A moment hierarchy for spins 3/2 on a polyhedron of 20 triangles and 4 quadrilaterals

All 16 sites have spin s = 3/2. H = Σ J Sᵢ·Sⱼ over 38 bonds:
J = 1 on the path 1–2–…–16, 1–3, 1–6, 2–6, 2–8, 2–13, 3–5, 3–12, 3–13, 4–6, 5–7, 5–12, 6–8, 7–9, 7–11, 8–14, 9–11, 9–14, 9–16, 10–15, 11–15, 12–15, 13–15, 14–16
It has 4.3×10⁹ states and 8 site symmetries. Enclose its ground-state energy E₀.

Bounds are rounded outwards (lower ones down, upper ones up). Gaps and percentages come from the printed bounds.

Luttinger–Tisza. As a matrix, J + diag(μ) ⪰ 0 for μ = 2.13 on {1,4,10,16}, 2.3 on {2,5,11,14}, 2.85 on {3,6,9,15} and 3.19 on {7,8,12,13}. Then H + ½Σ μSᵢ² is a sum of squares, and E₀ ≥ −½Σ μ s(s+1) = −½(4×2.13×3.75 + 4×2.3×3.75 + 4×2.85×3.75 + 4×3.19×3.75) ≥ −78.525. With s² instead, unentangled states have ⟨H⟩ ≥ −47.115.

Or split H into solvable pieces and their symmetry images, and add up the minima. S(A) sums the spins on the sites A:
  0.5 S(1,4)·S(3,6) ≥ −0.5×3×(3 + 1) = −6; likewise S(9,15)·S(10,16)
  0.5 S(2,14)·S(8,13) ≥ −0.5×3×(3 + 1) = −6; likewise S(5,11)·S(7,12)
  0.25 S(1,2,3)² ≥ 0.25×(1/2)×(3/2) = 0.1875 [8 images]
  0.25 S(2,3,13)² ≥ 0.25×(1/2)×(3/2) = 0.1875 [8 images]
  0.25 S(3,12,13)² ≥ 0.25×(1/2)×(3/2) = 0.1875; likewise S(6,7,8)², S(7,8,9)² and S(12,13,15)²
Pairs in several pieces get their full J: 2×0.5 = 1 on 1–2, 1–3, 2–3, 2–8, 3–12, 7–8 (and pairs equivalent by symmetry). Subtract the squares' s(s+1) terms, 15×3.75 = 56.25. So E₀ ≥ −2×6 − 2×6 + 8×0.1875 + 8×0.1875 + 4×0.1875 − 56.25 = −76.5. Luttinger–Tisza's optimum would make 0.5 S(1,4)·S(3,6) ≈ −6.63, below its minimum.

From above, couple spins of sizes a and b to c (a ⊗ b → c), step by step. In a coupled state Sᵢ acts as gᵢS(A) (projection theorem), with g = 1 at first. Joining A to B adds the energy K times the product S(A)·S(B), where K = Σ J gᵢgⱼ over the bonds between them:
  Align S(1,4) to 3: g = 1/2.
  Align S(3,6) to 3: g = 1/2.
  Align S(5,8,11) to 9/2: g = 1/3.
  Align S(9,15) to 3: g = 1/2.
  Align S(10,16) to 3: g = 1/2.
  Align S(12,14) to 3: g = 1/2.
  S(5,8,11) with S₇, 9/2 ⊗ 3/2 → 3: product (12 − 24.75 − 3.75)/2 = −8.25, K = 3×1×(1/3) = 1, energy −8.25; g scales by (24.75 − 8.25)/12 = 11/8 and −3/8.
  S(5,7,8,11) with S₁₃, 3 ⊗ 3/2 → 9/2: product (24.75 − 12 − 3.75)/2 = 4.5, K = 0, energy 0; g scales by (12 + 4.5)/24.75 = 2/3 and 1/3.
  S₂ with S(5,7,8,11,13), 3/2 ⊗ 9/2 → 3: product (12 − 3.75 − 24.75)/2 = −8.25, K = 1×(11/36) + 1×(1/3) = 23/36, energy −253/48; g scales by (3.75 − 8.25)/12 = −3/8 and 11/8.
  S(1,4) with S(3,6), 3 ⊗ 3 → 0: product (0 − 12 − 12)/2 = −12, K = 4×1×(1/2)×(1/2) = 1, energy −12.
  S(2,5,7,8,11,13) with S(12,14), 3 ⊗ 3 → 1: product (2 − 12 − 12)/2 = −11, K = 3×1×(121/288)×(1/2) + 2×1×(11/24)×(1/2) = 209/192, energy −2299/192; g scales by 1/2 and 1/2.
  S(2,5,7,8,11,12,13,14) with S(10,16), 1 ⊗ 3 → 4: product (20 − 2 − 12)/2 = 3, K = 1×(121/576)×(1/2) + 1×(1/4)×(1/2) = 265/1152, energy 265/384; g scales by (2 + 3)/20 = 1/4 and 3/4.
  S(2,5,7,8,10…14,16) with S(9,15), 4 ⊗ 3 → 1: product (2 − 20 − 12)/2 = −15, K = 1×(−11/256)×(1/2) + 3×1×(121/2304)×(1/2) + 4×1×(3/8)×(1/2) + 3×1×(1/16)×(1/2) + 1×(11/192)×(1/2) = 119/128, energy −1785/128.
So E₀ ≤ −8.25 − 253/48 − 12 − 2299/192 + 265/384 − 1785/128 = −50.75, with S = 1 carried by S(2,5,7…16).

Matrix-product states of spin 2 keeping 10, 30, 100 and 300 multiplets (14 s) certify E₀ ≤ −54.583, −56.127, −56.463 and −56.489. From below, minimize ⟨H⟩ over moments that obey ⟨O†O⟩ ≥ 0 for O in a growing span of operators, and two commutator conditions that any ground state meets. Quadratics are Sᵢ·Sⱼ, Sᵢ×Sⱼ and the symmetric traceless tensors SᵢᵃSⱼᵇ (also with i = j). Gaps are relative to the best trial energy, −56.489:
  the identity and the 16 spins, which is Luttinger–Tisza with the best μ (26 moments, <0.1 s): E₀ ≥ −78.462, gap 39%
  + quadratics on the 38 bonds (372 moments, 0.2 s): E₀ ≥ −59.363, gap 5.1%
  + quadratics on 94 pairs within distance 2 (1011 moments, 1 s): E₀ ≥ −57.981, gap 2.6%
  + quadratics on all 120 pairs (1084 moments, 2 s): E₀ ≥ −57.754, gap 2.2%
  + ⟨[H, Sᵢ·Sⱼ×Sₖ]⟩ = 0 (1084 moments, 2 s): E₀ ≥ −57.710, gap 2.2%
  + ⟨[O†, [H, O]]⟩ ≥ 0 (1084 moments, 7 s): E₀ ≥ −57.576, gap 1.9%
So −3.5985 ≤ E₀/16 ≤ −3.5305. Entanglement gains at least −47.115 + 56.489 = 9.374, and the enclosure's width, 1.087, is 12% of that.

The quadratics gain 20.708 in reaching −57.754. That bound falls to −60.133 (11% of the gain lost) without Sᵢ·Sⱼ, falls to −70.640 (62% of the gain lost) without Sᵢ×Sⱼ and falls to −57.759 (under 1% of the gain lost) without the tensors.

Uncertified mean ⟨Sᵢ·Sⱼ⟩ in the last relaxation (trial state in brackets), for 50 of the 120 pairs:
  distance 1: −1.18 (−1.07) on 4 pairs like 1–2, −2.46 (−2.45) on 8 pairs like 1–3, −0.28 (−0.30) on 8 pairs like 2–3, −2.43 (−2.38) on 8 pairs like 2–8, −1.02 (−0.97) on 8 pairs like 3–12, −1.62 (−1.67) on 2 pairs like 7–8
  distance 2: 1.33 (1.32) on 2 pairs like 1–4
  distance 3: −1.28 (−1.42) on 8 pairs like 1–9
  distance 4: 0.79 (0.92) on 2 pairs like 1–10
The pieces' gap of 35% arises as the trial state's unrounded correlations give 0.5 S(1,4)·S(3,6) ≈ −4.9 against −6, 0.5 S(2,14)·S(8,13) ≈ −4.8 against −6, 0.25 S(1,2,3)² ≈ 0.90 against 0.1875, 0.25 S(2,3,13)² ≈ 0.98 against 0.1875 and 0.25 S(3,12,13)² ≈ 1.00 against 0.1875.

With ⟨H⟩ at most the trial energy, quadratics and commutators certify that in any ground state ⟨Sᵢ·Sⱼ⟩, averaged over the 8 pairs like 2–3, is in [−1.16, 0.74], which leaves its sign open. Likewise S(S+1) ≤ 18.7, so the total spin is at most 3.